Weighted clusters for the spin-3/2 Heisenberg model on a six-coordinated trigonal net, J = (1, 1)

Spins 3/2 sit on an infinite six-coordinated trigonal net. Its 3D cell has six sites (A1 to A6), and A2(0,1,1) is A2 shifted by (0,1,1) cells. Each cell's 18 bonds form two symmetry classes:
class 1, J₁ = 1: A1–A2, A1–A2(0,1,1), A1–A3(−1,−1,1), A1–A3(0,−1,2), A2–A3, A2–A3(1,−1,0), A4–A5, A4–A5(−1,0,−1), A4–A6(0,0,−1), A4–A6(−1,1,−1), A5–A6(−1,−1,0), A5–A6(−1,0,1) (making separate nets)
class 2, J₂ = 1: A1–A5, A1–A5(0,0,1), A2–A6, A2–A6(0,−1,0), A3–A4, A3–A4(1,0,0) (making chains)
H = Σ J Sᵢ·Sⱼ counts each bond once, with ħ = 1. Bound the ground-state energy per site, e.

Bounds are rounded outwards (lower ones down, upper ones up), and a tiny safety margin can shift even round values. Unless stated otherwise, gaps and percentages come from the printed numbers.

Let c₁, c₂ be the means of ⟨S·S⟩ over each class. Then e = 2c₁ + c₂. Adding angular momenta shows 4c₁ + 2c₂ ≥ −15 on a six-arm star (A1, A2, A5, A5(0,0,1), A2(0,1,1), A3(−1,−1,1), A3(0,−1,2)). Multiplying by 0.5 gives e ≥ −7.5000.

Any state bounds e from above. These repeat a unit along the given cell vectors, perhaps with commuting or disjoint gates on top, so that interval arithmetic can evaluate them on the infinite lattice.
optimized unit | repeated by | e ≤
six unentangled spins | (1,0,0) (0,1,0) (0,0,1) | −4.5 + 10⁻⁶
six spins with 18 commuting gates exp(−iθSᶻSᶻ), one a bond, in local axes | (1,0,0) (0,1,0) (0,0,1) | −4.9047
one 6-site cluster | (1,0,0) (0,1,0) (0,0,1) | −4.6621
one 6-site cluster joined by three 2-site gates | (1,0,0) (0,1,0) (0,0,1) | −4.7718

For Anderson's cluster bound, spread one cell's total couplings, 12 for c₁ and 6 for c₂, over the matching terms in a cluster, to make an operator W. Averaged over its symmetry copies, ⟨W⟩ = 6e in the ground state, so e ≥ λ/6 for its lowest eigenvalue λ. The weights can be tuned, and other terms added with weights that cancel over equivalent places, since neither changes that average. These are five of 38 clusters tried with tuned weights, each the best trade-off of bound and simplicity in its size range, except IV, picked as a weaker contrast:
I, a class-1 bond with two of its ten neighbours: A1, A2, A5, A3(−1,−1,1)
II, a pentagon: A1, A2, A3, A4, A5
III, a pentagon with one of its 20 neighbours: A1, A2, A3, A4, A5, A4(1,0,1)
IV, a class-2 bond with four of its ten neighbours: A1, A5, A1(0,0,−1), A5(0,0,1), A2, A6(−1,0,1)
V, a pentagon with two of its 20 neighbours: A1, A2, A3, A4, A5, A1(0,0,−1), A4(1,0,1)

The table has certified lower bounds on e, with the number of free weights in brackets. The gap is from a row's best bound to the best trial state's energy, relative to that energy's magnitude, 4.9047.
cluster | sites | bonds by class | equal weights | tuned weights | added pair terms | added four-site terms | gap | seconds
I | 4 | 2+1 | −8.2501 | −8.2501 (1) | −8.2501 (2) | none free | 68% | 0.1
II | 5 | 3+2 | −7.6166 | −7.5538 (3) | −7.5394 (6) | none free | 54% | 0.1
III | 6 | 4+2 | −7.4804 | −7.3265 (4) | −7.1739 (10) | none free | 46% | 0.5
IV | 6 | 2+3 | −8.8562 | −8.7877 (1) | −8.7877 (2) | none free | 79% | 0.3
V | 7 | 4+3 | −7.3975 | −7.2618 (5) | −6.7921 (16) | not run | 38% | 6
On V, tuned weights close 5.4% of the gap from −7.3975 and added pair terms 19%. The 5 sites of II beat the 6 of IV by 1.2483.

Number the sites of V from 1 to 7. Each row's terms share its weight evenly.
for | terms | equal weight | mean in a ground state of that W | tuned weight
c₁ | 1–2 | 3 | −3.063 | 3.1
c₁ | 2–3 | 3 | −2.323 | 2.9
c₁ | 4–5 | 3 | −2.256 | 3.8
c₁ | 5–7 | 3 | −2.870 | 2.2
c₂ | 1–5 | 2 | −1.132 | 2.8
c₂ | 3–4 | 2 | −2.758 | 2.3
c₂ | 5–6 | 2 | −2.534 | 0.9
Equal weights let c₂ be −2.758 on 3–4 but −1.132 on the equivalent 1–5. Tuning gives these two terms the weights 2.3 and 2.8, and both means become −2.030 in a mixture of the tuned W's lowest states. For total Sᶻ = 1/2, 3/2, 5/2, 7/2, 9/2, W's lowest levels are −43.5859, −43.5859, −43.5859, −43.5641, −40.2010, and no other sector goes below the least of them. With these rounded weights, interval Cholesky factorization proves W ≥ −43.5859, so e ≥ −7.2644. The table's −7.2618 comes from a separate certificate, with the weights tuned to seven decimals.

That optimum still tells apart operators that the lattice makes equivalent. Added terms equalize the sets (a), (b) and (c) in turn, each the best of up to four tried, using three of the eleven further free weights.
set | added terms | mean just before its turn | weight
(a) | S·S on 2–4 | 0.390 | −1.38
(a) | S·S on 6–7 | 2.183 | 1.38
(b) | S·S on 2–5 | 0.313 | −1.09
(b) | S·S on 4–6 | 1.363 | 1.09
(c) | S·S on 1–7 | 1.075 | 0.82
(c) | S·S on 3–5 | 0.490 | −0.82
The seven earlier weights are now 1.29, 0.87, 4.84, 5, 2.69, −0.38, 3.69. With this rounding, W ≥ −41.0842, so e ≥ −6.8474, a gain of 0.417. With unrounded weights, the three steps bring 76.7%, 13.8% and 9.5% of the gain. The table's −6.7921 comes from a separate certificate, with all 16 free weights tuned to seven decimals.

The best lower bound is the table's entry for V with added pair terms, whose certificate isn't printed. So −6.7921 ≤ e ≤ −4.9047, which is 0.4047 to 2.2921 below the unentangled state's −4.5.
uncertified mean | optimum of cluster V | best trial state | difference × coefficient in e
c₁ | −2.5534 | −1.2314 | 2.6440
c₂ | −1.6851 | −2.4419 | −0.7568
The last column adds up to 1.8872, which differs from cluster V's gap of 1.8874 owing to rounding.

Retuning cluster III, without added terms, at other values of J₂ gives these bounds, beside its uncertified means:
J₂ | e ≥ | c₁ | c₂
0.25 | −6.0983 | −2.94 | −0.84
0.5 | −6.3950 | −2.85 | −1.41
0.75 | −6.8057 | −2.70 | −1.89
1.25 | −7.9276 | −2.38 | −2.54
1.5 | −8.5910 | −2.23 | −2.75
2 | −10.0330 | −2.04 | −2.98
Used as a trial state at another J₂, the original ground state has energy e + (c₂)(J₂ − 1), which can't be below that row's bound. Since e ≤ −4.9047, J₂ = 0.25 gives c₂ ≤ (−6.0983 + 4.9047)/(−0.75) ≤ 1.592.